Three-index conditions on a few orbitals: H₂CSeH, (7e, 7o)

The model geometry is planar Cs, with these bond lengths in Å: C–Se 1.85; C–H1 1.08; C–H2 1.08; Se–H3 1.47. Angles: H1–C–Se 122°, H2–C–Se 117°, H3–Se–C 96°. Dihedral: H1–C–Se–H3 0°. H is the Coulomb Hamiltonian of 7 electrons in the 7 natural orbitals of a ²A″ CASSCF/cc-pVDZ solution, with 18 inner orbitals (13 a′, 5 a″) kept full. This finite model is defined by its integrals in double precision, and its lower bounds say nothing about the continuum.

Orbitals (Cs labels; main atomic weights):
1 (a′): σ(C–H2); H2 1s 40%, C 2p 39%
2 (a′): σ(C–Se); Se 4p 55%, C 2p 19%
3 (a′): σ(C–Se, Se–H3); Se 4p 45%, H3 1s 32%
4 (a″): C 2pπ
5 (a′): σ*(Se–H3); H3 1s 48%, Se 4p 41%
6 (a′): σ*(C–Se); Se 4p 39%, C 2s 25%, C 2p 20%
7 (a′): σ*(C–H2); H2 1s 47%, C 2p 35%

The determinant Φ with occupations |2221000⟩ and unpaired spins up lies at −2439.3679 hartree. E is H's lowest doublet eigenvalue, in millihartree (mEh) from there, and −E will be called the correlation energy. On which orbitals must T1 and T2′ be imposed to mend the DQG lower bound?

Energy bounds are rounded outwards (lower ones down, upper ones up). The gaps and percentages that follow come from the printed numbers.

⟨H⟩ is linear in the one- and two-electron density matrices (the moments), so its minimum under conditions that every state obeys is a lower bound, here certified in interval arithmetic. The minimizing moments are called the optimum. With annihilators a, occupations n = a†a and their total N, ⟨B†B⟩ ≥ 0 for any linear combination B of monomials aa (D), a†a† (Q) or a†a (G). For aaa (T1) or a†aa (T2), the three-electron terms cancel in ⟨B†B + BB†⟩ ≥ 0. T2′ is ⟨B†B + CC†⟩ ≥ 0, where C is of type a†aa and B adds single annihilators to it. With S_z = S = 1/2, the sum rules are ⟨X(N↑ − 4)⟩ = ⟨X(N↓ − 3)⟩ = ⟨XS₊⟩ = 0 for X = 1 or a†a.

Full CI (364 ²A″ functions) gives a state Ψ with the leading weights |2221000⟩ 0.962, |2201200⟩ 0.0072, |0221002⟩ 0.0046, |2111200⟩ 0.0041, |2021020⟩ 0.0037, |2111020⟩ 0.0033 and occupations 1.980, 1.976, 1.970, 1.000, 0.028, 0.026, 0.019. Ψ proves E ≤ −53.5178 and is numerically exact, so a lower bound's gap to that is its own slack. DQG gives E ≥ −56.33 in 1.2 s, a gap of 2.8122 mEh, or 5.3% of the correlation energy.

Restricted to k orbitals, T1 and T2′ are matrices with one row for each operator, or C(2k,3) + 2k C(2k,2) + 2k rows. The DQG optimum, with (uncertified) occupations 1.980, 1.974, 1.968, 1.000, 0.030, 0.028, 0.020, violates them by over 10⁻⁵ on 6 of the 21 pairs, 33 of the 35 triples and 35 of the 35 quadruples of orbitals. An eigenvalue is the least value of a condition's mean square over B with coefficients of norm 1. Each line below adds the conditions on one of the most violated sets to DQG, or on all sets of a size at once, as separate matrices.
orbitals | rows | lowest eigenvalue | E ≥ | DQG gap closed
{5,6} | 32 | −0.00064 | −56.32 | 0.4%
{3,4} | 32 | −0.00040 | −56.32 | 0.4%
{5,6,7} | 116 | −0.0018 | −56.29 | 1.4%
{3,5,6} | 116 | −0.0015 | −56.30 | 1.1%
{1,5,6} | 116 | −0.0014 | −56.31 | 0.7%
{1,2,3,5} | 288 | −0.0036 | −56.15 | 6.4%
{2,3,5,6} | 288 | −0.0035 | −55.96 | 13%
{1,2,5,6} | 288 | −0.0026 | −56.26 | 2.5%
{1,3,5,6} | 288 | −0.0025 | −56.22 | 3.9%
all pairs | 672 | – | −56.31 | 0.7%
all triples | 4060 | – | −56.19 | 5.0%

Now grow the best of those quadruples, 2 [σ(C–Se)], 3 [σ(C–Se, Se–H3)], 5 [σ*(Se–H3)] and 6 [σ*(C–Se)], by adding each time the orbital that exposes the lowest eigenvalue. The DQG optimum violates T1 on the set. For B = a₅↑a₃↓a₂↓ (braces are anticommutators), {B†, B} = n₂↓n₃↓n₅↑ + (1−n₂↓)(1−n₃↓)(1−n₅↑) = 1 − n₂↓ − n₃↓ − n₅↑ + n₂↓n₃↓ + n₂↓n₅↑ + n₃↓n₅↑ has the mean 0.0006 in Ψ, but −0.0007 in that optimum.
The DQG optimum violates T2′ on the set. Take B₁ = a†₆↑a₅↑a₂↑ and B₂ = a†₆↑a₅↑a₃↑.
rounded mean of | Ψ | DQG
{B₁†, B₁} = n₂↑n₅↑(1−n₆↑) + (1−n₂↑)(1−n₅↑)n₆↑ = n₆↑ + n₂↑n₅↑ − n₂↑n₆↑ − n₅↑n₆↑ | 0.0173 | 0.0141
{B₂†, B₂} = n₃↑n₅↑(1−n₆↑) + (1−n₃↑)(1−n₅↑)n₆↑ | 0.0075 | 0.0052
{B₁†, B₂} = [n₅↑(1−n₆↑) − (1−n₅↑)n₆↑]a†₂↑a₃↑ = (n₅↑ − n₆↑)a†₂↑a₃↑ | 0.0103 | 0.0093
In the last column the cross term's size exceeds the Cauchy–Schwarz limit √(0.0141×0.0052) = 0.0086. For B = B₁ − 2B₂, ⟨B†B + BB†⟩ = 0.0141 + 4×0.0052 − 4×0.0093 = −0.0023, against 0.0061 in Ψ. With 288 rows on {2,3,5,6} (1.5 s), E ≥ −55.96: 13% of the DQG gap is closed.

Adding orbital 1, 4 or 7 would expose an eigenvalue of −0.0031, −0.0015 or −0.0037, so 7 [σ*(C–H2)] is next. The previous optimum violates T1 on the enlarged set. Take B₁ = a₅↑a₂↓a₂↑, B₂ = a₇↑a₃↑a₂↓, B₃ = a₆↑a₃↑a₂↓ and B₄ = a₅↑a₃↑a₂↓.
rounded mean of | Ψ | optimum
{B₁†, B₁} = n₂↑n₂↓n₅↑ + (1−n₂↑)(1−n₂↓)(1−n₅↑) = 1 − n₂↑ − n₂↓ − n₅↑ + n₂↑n₂↓ + n₂↑n₅↑ + n₂↓n₅↑ | 0.01240 | 0.01232
{B₂†, B₂} = n₂↓n₃↑n₇↑ + (1−n₂↓)(1−n₃↑)(1−n₇↑) | 0.01166 | 0.00852
{B₃†, B₃} = n₂↓n₃↑n₆↑ + (1−n₂↓)(1−n₃↑)(1−n₆↑) | 0.00740 | 0.00596
{B₄†, B₄} = n₂↓n₃↑n₅↑ + (1−n₂↓)(1−n₃↑)(1−n₅↑) | 0.00499 | 0.00402
{B₁†, B₂} = −[n₂↓ + (1−n₂↓)]a†₂↑a†₅↑a₇↑a₃↑ = −a†₂↑a†₅↑a₇↑a₃↑ | 0.00106 | 0.00157
{B₁†, B₃} = −[n₂↓ + (1−n₂↓)]a†₂↑a†₅↑a₆↑a₃↑ = −a†₂↑a†₅↑a₆↑a₃↑ | 0.00153 | 0.00182
{B₁†, B₄} = −[n₂↓n₅↑ − (1−n₂↓)(1−n₅↑)]a†₂↑a₃↑ = (1 − n₂↓ − n₅↑)a†₂↑a₃↑ | −0.00690 | −0.00603
{B₂†, B₃} = [n₂↓n₃↑ − (1−n₂↓)(1−n₃↑)]a†₇↑a₆↑ = −(1 − n₂↓ − n₃↑)a†₇↑a₆↑ | −0.00309 | −0.00292
{B₂†, B₄} = [n₂↓n₃↑ − (1−n₂↓)(1−n₃↑)]a†₇↑a₅↑ = −(1 − n₂↓ − n₃↑)a†₇↑a₅↑ | 0.00110 | 0.00205
{B₃†, B₄} = [n₂↓n₃↑ − (1−n₂↓)(1−n₃↑)]a†₆↑a₅↑ = −(1 − n₂↓ − n₃↑)a†₆↑a₅↑ | −0.00040 | 0.00043
For B = B₁ − B₂ − B₃ + 2B₄, the last column gives ⟨B†B + BB†⟩ = 0.01232 + 0.00852 + 0.00596 + 4×0.00402 − 2×0.00157 − 2×0.00182 − 4×0.00603 − 2×0.00292 − 4×0.00205 − 4×0.00043 = −0.00378, against 0.00966 in Ψ.
The previous optimum violates T2′ on the enlarged set. Take B₁ = a†₇↑a₆↓a₅↓, B₂ = a†₇↑a₇↓a₅↓ and B₃ = a†₅↑a₆↓a₅↓.
rounded mean of | Ψ | optimum
{B₁†, B₁} = n₅↓n₆↓(1−n₇↑) + (1−n₅↓)(1−n₆↓)n₇↑ = n₇↑ + n₅↓n₆↓ − n₅↓n₇↑ − n₆↓n₇↑ | 0.00745 | 0.00555
{B₂†, B₂} = n₅↓(1−n₇↑)n₇↓ + (1−n₅↓)n₇↑(1−n₇↓) | 0.00348 | 0.00239
{B₃†, B₃} = (1−n₅↑)n₅↓n₆↓ + n₅↑(1−n₅↓)(1−n₆↓) | 0.00039 | 0.00093
{B₁†, B₂} = [n₅↓(1−n₇↑) − (1−n₅↓)n₇↑]a†₆↓a₇↓ = (n₅↓ − n₇↑)a†₆↓a₇↓ | 0.00141 | 0.00182
{B₁†, B₃} = −[n₅↓n₆↓ − (1−n₅↓)(1−n₆↓)]a†₅↑a₇↑ = (1 − n₅↓ − n₆↓)a†₅↑a₇↑ | 0.00111 | 0.00236
{B₂†, B₃} = [n₅↓ + (1−n₅↓)]a†₅↑a†₇↓a₇↑a₆↓ = a†₅↑a†₇↓a₇↑a₆↓ | 0.00018 | −0.00013
For B = B₁ − B₂ − 2B₃, the last column gives ⟨B†B + BB†⟩ = 0.00555 + 0.00239 + 4×0.00093 − 2×0.00182 − 4×0.00236 − 4×0.00013 = −0.00194, against 0.00595 in Ψ. With 580 rows on {2,3,5,6,7} (2.8 s), E ≥ −55.320: 36% of the DQG gap is closed.

Adding orbital 1 or 4 would expose an eigenvalue of −0.0039 or −0.0015, so 1 [σ(C–H2)] is next. The previous optimum violates T1 on the enlarged set. Take B₁ = a₇↓a₃↓a₂↓ and B₂ = a₇↓a₂↓a₁↓.
rounded mean of | Ψ | optimum
{B₁†, B₁} = n₂↓n₃↓n₇↓ + (1−n₂↓)(1−n₃↓)(1−n₇↓) = 1 − n₂↓ − n₃↓ − n₇↓ + n₂↓n₃↓ + n₂↓n₇↓ + n₃↓n₇↓ | 0.0069 | 0.0066
{B₂†, B₂} = n₁↓n₂↓n₇↓ + (1−n₁↓)(1−n₂↓)(1−n₇↓) | 0.0011 | 0.0014
{B₁†, B₂} = −[n₂↓n₇↓ − (1−n₂↓)(1−n₇↓)]a†₃↓a₁↓ = (1 − n₂↓ − n₇↓)a†₃↓a₁↓ | 0.0024 | 0.0036
In the last column the cross term's size exceeds the Cauchy–Schwarz limit √(0.0066×0.0014) = 0.0030. For B = B₁ − 2B₂, ⟨B†B + BB†⟩ = 0.0066 + 4×0.0014 − 4×0.0036 = −0.0022, against 0.0017 in Ψ.
The previous optimum violates T2′ on the enlarged set. Take B₁ = a†₁↓a₇↑a₃↑, B₂ = a†₂↓a₆↑a₁↑ and B₃ = a†₁↓a₇↑a₁↑, with {B₁†, B₂} = 0.
rounded mean of | Ψ | optimum
{B₁†, B₁} = (1−n₁↓)n₃↑n₇↑ + n₁↓(1−n₃↑)(1−n₇↑) = n₁↓ − n₁↓n₃↑ − n₁↓n₇↑ + n₃↑n₇↑ | 0.01914 | 0.01714
{B₂†, B₂} = n₁↑(1−n₂↓)n₆↑ + (1−n₁↑)n₂↓(1−n₆↑) | 0.01419 | 0.01288
{B₃†, B₃} = n₁↑(1−n₁↓)n₇↑ + (1−n₁↑)n₁↓(1−n₇↑) | 0.00217 | 0.00144
{B₁†, B₃} = [(1−n₁↓)n₇↑ − n₁↓(1−n₇↑)]a†₃↑a₁↑ = −(n₁↓ − n₇↑)a†₃↑a₁↑ | −0.00387 | −0.00439
{B₂†, B₃} = −[n₁↑ + (1−n₁↑)]a†₁↓a†₆↑a₇↑a₂↓ = −a†₁↓a†₆↑a₇↑a₂↓ | 0.00247 | 0.00292
For B = B₁ − B₂ + 4B₃, the last column gives ⟨B†B + BB†⟩ = 0.01714 + 0.01288 + 16×0.00144 − 8×0.00439 − 8×0.00292 = −0.00542, against 0.01733 in Ψ. With 1,024 rows on {1,2,3,5,6,7} (9.4 s), E ≥ −53.6394: 96% of the DQG gap is closed.

Orbital 4 [C 2pπ] comes last. With 1,652 rows on {1,2,3,4,5,6,7} (18 s), E ≥ −53.5507: 99% of the DQG gap is closed, and 0.0329 mEh (0.061% of the correlation energy) is left.

So 6 of the 7 orbitals, with 62% of the rows, bring 97% of what all 7 gain.